Density-matrix conditions for a 10-site piece of the triangular lattice in the Hubbard model

The sites, with one orbital each, lie on a triangular grid:

     1       2   3
   4   5   6       7
 8           9  10

The 11 nearest-neighbour bonds are 2–3, 4–5–6, 9–10, 1–4, 1–5, 2–6, 3–7, 4–8, 6–9 and 7–10. The Hamiltonian is H = −t Σ hᵢⱼ + U Σ nᵢ↑nᵢ↓, where hᵢⱼ = Σσ (c†ᵢσ cⱼσ + h.c.) hops along a bond. Here t = 1 and U = 8, so energies are in units of t.

We bound E₀, the lowest energy of this finite lattice model with five electrons and any spin, by minimizing ⟨H⟩ under conditions that every two-electron density matrix obeys. The dual solutions are verified in interval arithmetic.

Bounds are rounded outwards (lower ones down, upper ones up). Gaps, gains and their percentages come from the printed numbers.

The one-electron levels are −2.424, −1.909, −1.070, −1, −0.282, 0.642, 1, 1.332, 1.549 and 2.161, so five free electrons leave an open shell, with one in the orbital at −1.070. The best determinant found, with Sᶻ = 3/2, gives E₀ ≤ −6.867 and a Lanczos vector of spin 1/2 over 5400 determinants gives E₀ ≤ −7.632, a correlation energy of 0.765.

Averaged over spin rotations and the symmetry (2↔9, 3↔10), the one- and two-electron density matrices have 1526 distinct entries, which fix ⟨H⟩ and are tied by ⟨Σnᵢ⟩ = 5 and ⟨c†c(Σnᵢ − 5)⟩ = 0. Condition D asks for ⟨A†A⟩ ≥ 0 for every combination A of products cc, which gives blocks of 55 singlet and 45 triplet pairs. Alone, it lets all 10 electron pairs take the ground state of two electrons with the one-body terms divided by 4. That energy is at least −1.0973 for a singlet and −1.0832 for a triplet, so E₀ ≥ 10×(−1.0973) = −10.9730. This puts 3.90 electrons in one orbital.

Q does the same for c†c†, and G for c†c less a constant, with 100 charge and 100 spin operators. T1 and T2 ask for ⟨A†A + AA†⟩ ≥ 0 with A made of ccc or of c†cc, in which three-electron terms cancel. Here their terms lie on at most two sites or on one of the 13 connected triples. Symmetry splits the blocks further.

conditions | largest block | seconds | E₀ ≥ | gap/correlation energy
DQ | 39 | 2.4 | −8.849 | 159%
DG | 68 | 2.9 | −8.018 | 50%
DQG | 68 | 3.3 | −7.984 | 46%
DQG + T1 | 78 | 4.4 | −7.968 | 44%
DQG + T2 terms within a bond | 68 | 4.0 | −7.982 | 46%
DQG + T2 terms on any two sites | 188 | 5.9 | −7.947 | 41%
DQG + T1 + T2 | 242 | 8.7 | −7.872 | 31%

The optima found violate the missing conditions by these lowest eigenvalues, for A with a unit vector of coefficients over distinct products of spin orbitals.

optimum | Q (singlet, triplet) | G (charge, spin) | T1 (spin ½, 3/2) | T2 (spin ½, 3/2)
D | −1.4, −1.4 | −2.7, −5.9 | −1.1, −0.60 | −2.9, −2.8
DQ | imposed | −0.11, −0.26 | −0.048, −0.0075 | −0.22, −0.22
DG | −0.045, ≥ 0 | imposed | −0.037, ≥ 0 | −0.030, −0.0055
DQG | imposed | imposed | −0.0084, ≥ 0 | −0.017, −0.0044
DQG + T1 | imposed | imposed | imposed | −0.015, −0.0045

A most violated T2 operator at the DQG optimum has 2%, 68% and 30% of its weight on one, two and three sites. Of the 0.112 that T1 and T2 gain together, T1 alone brings 14% and T2 within bonds 2%. Taking one block out of DQG lowers its unrounded bound by 4.706 for D's singlets, 0.336 for G's spin block, 0.037 for G's charge block, 0.034 for Q's singlets and 0.025 for D's triplets, and by under 0.001 for Q's triplets. Some of the uncertified optimal moments compare with the symmetry-averaged trial state's as follows.

moment | DQ | DQG | all five | trial state
⟨n₁⟩ | 0.556 | 0.496 | 0.495 | 0.496
⟨n₂⟩ | 0.472 | 0.495 | 0.502 | 0.533
⟨n₃⟩ | 0.497 | 0.510 | 0.504 | 0.535
⟨n₄⟩ | 0.609 | 0.581 | 0.582 | 0.585
⟨n₅⟩ | 0.595 | 0.555 | 0.550 | 0.548
⟨n₁↑n₁↓⟩ | 0.002 | 0.008 | 0.010 | 0.011
⟨n₂↑n₂↓⟩ | 0.001 | 0.002 | 0.004 | 0.007
⟨n₃↑n₃↓⟩ | 0.001 | 0.003 | 0.004 | 0.008
⟨n₄↑n₄↓⟩ | 0.007 | 0.019 | 0.021 | 0.022
⟨n₅↑n₅↓⟩ | 0.004 | 0.014 | 0.016 | 0.016
⟨h₁₄⟩ | 1.030 | 0.903 | 0.905 | 0.916
⟨h₁₅⟩ | 0.984 | 0.879 | 0.888 | 0.900
⟨h₂₃⟩ | 0.770 | 0.769 | 0.758 | 0.864
⟨h₂₆⟩ | 0.737 | 0.691 | 0.703 | 0.617
⟨h₃₇⟩ | 0.808 | 0.745 | 0.740 | 0.666
⟨S₁·S₄⟩ | −0.261 | −0.142 | −0.146 | −0.151
⟨S₁·S₅⟩ | −0.224 | −0.110 | −0.109 | −0.111
⟨S₂·S₃⟩ | −0.078 | −0.046 | −0.045 | −0.111
⟨S₂·S₆⟩ | −0.088 | −0.047 | −0.047 | −0.028
natural occupation 2 | 1.932 | 1.679 | 1.671 | 1.661
natural occupation 3 | 0.458 | 0.636 | 0.626 | 0.947
natural occupation 4 | 0.431 | 0.534 | 0.571 | 0.250

As U varies, the first three rungs give these lower bounds.

U | best determinant | trial spin | E₀ ≤ | DQ | DG | DQG | last gap/correlation energy
−4 | −12.825 | 1/2 | −13.875 | −41.526 | −14.876 | −14.864 | 94%
1 | −9.098 | 1/2 | −9.170 | −9.329 | −9.194 | −9.187 | 24%
2 | −8.479 | 1/2 | −8.746 | −9.148 | −8.832 | −8.816 | 26%
4 | −7.530 | 1/2 | −8.184 | −8.979 | −8.404 | −8.378 | 30%
8 | −6.867 | 1/2 | −7.632 | −8.849 | −8.018 | −7.984 | 46%
16 | −6.684 | 3/2 | −7.286 | −8.762 | −7.757 | −7.716 | 71%